The Hartree–Fock weight in 3-chloropyrrole, from energy moments

3-Chloropyrrole, C₄H₄ClN, is the planar ring NH–CH–C(Cl)–CH–CH, numbered 1 to 5 in that order, with Cl6 on C3. The ring atoms lie on a circle in the yz plane, with z pointing from its centre to N1 and numbers increasing from +z towards +y, and outside bonds are radial. It has N1–C2 = 1.37, C2–C3 = 1.39, C3–C4 = 1.42, C4–C5 = 1.39, C5–N1 = 1.37, C3–Cl6 = 1.73, N–H = 1.01 and C–H = 1.09 Å. Ĥ is the Coulomb Hamiltonian of 8 π electrons (44 more are frozen) in 6 orbitals: π₁² π₂² π₃² π₄² of Hartree–Fock (RHF) in cc-pVDZ, and the 2 virtual π combinations closest to the STO-3G space. Its rounded integrals define a finite-basis problem, not the continuum one. Energies are in mEh, with totals counted from E(RHF) = −667.744 Eh. The Fock levels are π₁ −586 (42% on N1), π₂ −483 (75% on Cl6), π₃ −347 (39% on C4), π₄ −302 (37% on C2), π₅ 273 (33% on C2) and π₆ 347 (38% on C4). Percentages are uncertified weights of orbitals on atoms and, below, of vectors in excitations i → a of the RHF determinant (only the largest are listed).

ψ is the lowest of 105 ¹A′ states (in Cs), with energy E₀. Bound w = |⟨Φ|ψ⟩|², for the RHF determinant Φ, from its Lanczos coefficients a_k (diagonal) and b_k, which encode its energy moments, and a sharp floor under the second level. Bounds are rounded outwards. Widths are taken from the printed bounds; other table entries, intermediate steps and diagnostics use unrounded values.

As exceptions, (V/D)², the share of the variance and the share of the slack come from the printed numbers.

The second ¹A′ level (43% π₃ → π₅), rounded down, is β = 264. A verified Cholesky factorization of Ĥ − β plus a rank-one term proves that only ψ lies below it (this step needs the whole matrix, and is not timed below). So w is Φ's whole weight below 264. These are the heaviest excitations in ψ, each with the norm V and mean energy D of its part of ĤΦ, and the first-order weight (V/D)² (all uncertified):
excitation | coupling V | energy D | (V/D)² | weight in ψ
π₄² → π₅² | 81 | 667 | 0.015 | 0.015
π₃ π₄ → π₅ π₆ | 79 | 815 | 0.0094 | 0.012
π₁ π₄ → π₅ π₆ | 67 | 1073 | 0.0039 | 0.0074
π₃² → π₆² | 63 | 894 | 0.0050 | 0.0054
π₄² → π₆² | 64 | 872 | 0.0054 | 0.0036

Their V² make up 63% of the variance, b₁² = 200.03². With a₁ = 0, Cantelli's inequality gives w ≥ 264²/(264² + 200.03²) ≈ 0.635. Next, a₂ = 882.07, so the Ritz values are 441.035 ∓ √(441.035² + 200.03²) = −43.24 and 925.31. As E₀ is below the first, averaging (Ĥ − 925.31)² in Φ gives w ≤ (200.03² + 925.31²)/968.55² ≈ 0.956 (Gauss). For the other side, the pivots of the Lanczos matrix minus β start from d₁ = −264, with d₂ = 882.07 − 264 + 200.03²/264 = 769.6. Closing the chain with a* = β + b₂²/d₂ = 264 + 322.61²/769.6 = 399.2 makes β an eigenvalue, with the levels −56.4, 264 and 1073.7 (Gauss–Radau) and the lowest eigenvector (1, −0.2817, 0.1995). No spectrum with these moments has less weight below β (Chebyshev–Markov–Stieltjes), so w ≥ 1/(1 + 0.2817² + 0.1995²) ≈ 0.893.

Repeating this for 7 steps (0.2 ms to find a_k and b_k), the lowest levels also enclose E₀ (Lehmann, Ritz). The last column uses the uncertified w = 0.94314:
k | a_k | b_k | d_k | a* | E₀ ≥ | E₀ ≤ | w ≥ | w ≤ | width/(1 − w)
1 | 0 | 200 | −264 | 112 | −151.6 | 0 | 0.635 | 1 | 6.4
2 | 882 | 323 | 770 | 399 | −56.4 | −43.2 | 0.893 | 0.956 | 1.1
3 | 1450 | 570 | 1051 | 573 | −48.6 | −46.5 | 0.933 | 0.947 | 0.25
4 | 1528 | 543 | 956 | 572 | −47.47 | −47.14 | 0.9413 | 0.9439 | 0.046
5 | 1494 | 464 | 921 | 498 | −47.285 | −47.244 | 0.94290 | 0.94330 | 0.0070
6 | 1379 | 840 | 881 | 1065 | −47.269 | −47.256 | 0.94306 | 0.94320 | 0.0025
7 | 2026 | 708 | 961 | 786 | −47.2639 | −47.2608 | 0.943117 | 0.943157 | 0.00070

At k = 3, 72% of the slack is in the lower bound, whose spectrum puts 0.022 at 264. The true second level has 2.5×10⁻⁵, and the heaviest excited levels have 0.0066 at 614 (21% π₃ π₄ → π₅²), 0.014 at 622 (20% π₄² → π₅²) and 0.0058 at 933 (21% π₂ π₄ → π₅ π₆), uncertified. Lowering β to 108 or 15 would leave w ≥ 0.908 or 0.778. Knowing E₀ = −47.26 would give Eckart's w ≥ 264/311.26 ≈ 0.848, and Gordon's w ≤ 1/(1 + (47.26/200.03)²) ≈ 0.948, and then [0.9353, 0.9439] at k = 2, [0.9419, 0.9433] at k = 3 and [0.94294, 0.94317] at k = 4.